An electron in a hexagonal nanocrystal with 18 facets

In nm, the crystal is cut out by x − z ≤ 5, x + z ≤ 6 and 2x + z ≤ 9, with their images under rotations by 60° about z. Bound the lowest eigenvalue λ of the continuum −∇² with hard walls, and the confinement energy 38.1λ/m meV for an effective mass of m = 0.13 electron masses.

Bounds are rounded outwards (lower ones down, upper ones up). Gaps, percentages and energies in meV come from the printed bounds.

facet | copies | corners | area | distance from (0, 0, 1/2) | copies×area/distance
x − z = 5 | 6 | (0, 0, −5), (14/3, 14√3/9, −1/3), (14/3, −14√3/9, −1/3) | 196√6/27 | 11√2/4 | 1568√3/99
x + z = 6 | 6 | (3, −√3, 3), (3, √3, 3), (0, 0, 6) | 3√6 | 11√2/4 | 72√3/11
2x + z = 9 | 6 | (14/3, −14√3/9, −1/3), (14/3, 14√3/9, −1/3), (3, √3, 3), (3, −√3, 3) | 115√15/27 | 17√5/10 | 2300√3/153

The volume is 2156√3/27 + 33√3 + 1955√3/27 = 5002√3/27, and a ball of that volume has a lower level (Faber–Krahn), so λ ≥ 0.5471. A trial state that is constant on scaled copies of the surface gives λ ≤ π²Σ(area/distance)/(3×volume) ≈ π²×64.807/(3×320.88), at most 0.6645.

The section at height z has the area S = 50√3 + 20√3 z + 2√3 z² for −5 ≤ z ≤ −1/3, 81√3/2 − 9√3 z + √3 z²/2 for −1/3 ≤ z ≤ 3 and 72√3 − 24√3 z + 2√3 z² for 3 ≤ z ≤ 6. By Faber–Krahn in the plane it costs at least V = (2.4048255…)²π/S, so the lowest level of −f″ + Vf is a lower bound. With each slab's least V, integrate −f″ + Vf = 0.478f downwards from f(6) = 0:

down to z | largest S | V ≥ | −f′/f
5.5 | 0.8660 | 20.9 | 4.62
5 | 3.464 | 5.24 | 2.37
4.5 | 7.794 | 2.33 | 1.56
4 | 13.86 | 1.31 | 1.13
3.5 | 21.65 | 0.839 | 0.842
3 | 31.18 | 0.582 | 0.630
2.5 | 36.59 | 0.496 | 0.486
2 | 42.44 | 0.428 | 0.371
1.5 | 48.71 | 0.372 | 0.267
1 | 55.43 | 0.327 | 0.168
0.5 | 62.57 | 0.290 | 0.067
0 | 70.148 | 0.259 | −0.043
−0.5 | 75.44 | 0.240 | −0.168
−1 | 70.148 | 0.259 | −0.306
−1.5 | 55.43 | 0.327 | −0.453
−2 | 42.44 | 0.428 | −0.619
−2.5 | 31.18 | 0.582 | −0.818
−3 | 21.65 | 0.839 | −1.07
−3.5 | 13.86 | 1.31 | −1.35
−4 | 7.794 | 2.33 | −1.31
−4.5 | 3.464 | 5.24 | 0.818
−5 | 0.8660 | 20.9 | 4.45

With no node, λ ≥ 0.478. Among states even under x → −x and y → −y, Liu's Crouzeix–Raviart bound (9455 faces) puts the first two levels above 0.535 and 1.02. Given the second, Lehmann–Goerisch turns each Ritz upper bound into a lower one, here with polynomials on 54 tetrahedra:

degree | functions | lower | upper | gap/upper | time
2 | 70 | 0.559 | 0.592 | 5.6% | 20 ms
3 | 237 | 0.5765 | 0.5782 | 0.29% | 40 ms
4 | 564 | 0.57735 | 0.57765 | 0.052% | 80 ms
6 | 1914 | 0.577513 | 0.577561 | 0.0083% | 0.4 s

With 0.577513 ≤ λ ≤ 0.577561, the energy is 169.255 to 169.270 meV, of which Faber–Krahn proves 95% and the slices 83%. The lowest level that is odd under x → −x lies in [1.1627, 1.1638], by the same method, so it is 171.49 to 171.83 meV higher.